The hyperfine ground state of a manganese ion with 11 nuclei

A spin 5/2, S₁, has H = Σ A S₁·I (model values, MHz) with 1 × ⁵⁵Mn (I = 5/2, A = 20), 4 × ¹⁴N (I = 1, A = 4), 4 × ¹⁴N (I = 1, A = 3) and 2 × ³⁵Cl (I = 3/2, A = 1). Bound the lowest energy E₀.

Bounds are rounded outwards (lower ones down, upper ones up), term by term in the sums for δ. Errors come from the printed bounds.

E₀ is at least the sum of the minima of H's parts, and for spins a ≤ b a dot product lies between −a(b+1) and ab. Nucleus by nucleus, E₀ ≥ −20×(5/2)×(5/2 + 1) − 4×4×1×(5/2 + 1) − 4×3×1×(5/2 + 1) − 2×1×(3/2)×(5/2 + 1) = −283.5.

Call the groups' total spins S₂ to S₅. A star of bonds has no sign problem, so by Perron–Frobenius the ground state has each at its largest size, K = 5/2 for S₂, 4×1 = 4 for S₃, 4×1 = 4 for S₄ and 2×3/2 = 3 for S₅. Lieb–Mattis gives its total spin, S = |5/2 + 4 + 4 + 3 − 5/2| = 11. The collinear state gives E₀ ≤ −(5/2)×(20×5/2 + 4×4 + 3×4 + 1×3) = −202.5, and group by group E₀ ≥ −20×(5/2)×(5/2 + 1) − 4×(5/2)×(4 + 1) − 3×(5/2)×(4 + 1) − 1×(5/2)×(3 + 1) = −272.5.

Slice the couplings into nested layers, each with one coupling to a sum of spins S(…):
  16 S₁·S₂ ≥ −16×(5/2)×(5/2 + 1) = −140
  S₁·S(2,3) ≥ −1×(5/2)×(13/2 + 1) = −18.75
  2 S₁·S(2,3,4) ≥ −2×(5/2)×(21/2 + 1) = −57.5
  S₁·S(2,3,4,5) ≥ −1×(5/2)×(27/2 + 1) = −36.25
So E₀ ≥ −252.5.

Split S₁ into 5 spins 1/2, and minimize each alone. For spin 1/2 and A > 0 the ground state has every group up and the central spin down, mixed with single flip-flops. Its energy is −ΣAK/2 − δ, where the secular equation reads δ = Σ A²K/(2ΣAK + 2δ − A). Here 2ΣAK = 162 and A²K = 20²×5/2 = 1000, 4²×4 = 64, 3²×4 = 36, 1²×3 = 3. The right side falls with δ, so upper and lower bounds alternate, starting from half the largest A:
  δ ≤ 10 gives δ ≥ 1000/162 + 64/178 + 36/179 + 3/181 ≥ 6.172 + 0.359 + 0.201 + 0.016 = 6.748
  δ ≥ 6.748 gives δ ≤ 1000/155.496 + 64/171.496 + 36/172.496 + 3/174.496 ≤ 6.432 + 0.374 + 0.209 + 0.018 = 7.033
  δ ≤ 7.033 gives δ ≥ 1000/156.066 + 64/172.066 + 36/173.066 + 3/175.066 ≥ 6.4075 + 0.3719 + 0.208 + 0.0171 = 7.0045
  δ ≥ 7.0045 gives δ ≤ 1000/156.009 + 64/172.009 + 36/173.009 + 3/175.009 ≤ 6.4099 + 0.3721 + 0.2081 + 0.0172 = 7.0073
So E₀ ≥ −5×(162/4 + 7.0073) = −237.5365.

From above, couple spins of sizes a and b to c (a ⊗ b → c), step by step. In a coupled state Sᵢ acts as gᵢS(X) (projection theorem), with g = 1 at first. Joining X to Y adds the energy G times the product S(X)·S(Y), where G = Σ A gᵢgⱼ over the bonds between them:
  Align S(2,3) to 13/2: g = 5/13 for spin 5/2 and 8/13 for spin 4.
  Align S(4,5) to 7: g = 3/7 for spin 3 and 4/7 for spin 4.
  S₁ with S(2,3), 5/2 ⊗ 13/2 → 4: product (20 − 8.75 − 48.75)/2 = −18.75, G = 20×(5/13) + 4×(8/13) = 132/13, energy −2475/13; g scales by (8.75 − 18.75)/20 = −1/2 and 3/2.
  S(1,2,3) with S(4,5), 4 ⊗ 7 → 11: product (132 − 20 − 56)/2 = 28, G = 3×(−1/2)×(4/7) + 1×(−1/2)×(3/7) = −15/14, energy −30.
So E₀ ≤ −2475/13 − 30 = −2865/13, with S = 11.

Diagonalizing 126 states certifies −232.65 ≤ E₀ ≤ −232.64 MHz. Measured from the upper end, and relative to the 30.14 that it gains below the collinear state, the errors are 169% for nuclei, 132% for groups, 66% for layers, 16% for δ and 41% for the coupled state. At total Sᶻ = 11, ⟨Sᶻ⟩ ≈ −2.073 for S₁, 2.150 for S₂, 3.953 for S₃, 3.972 for S₄ and 2.998 for S₅.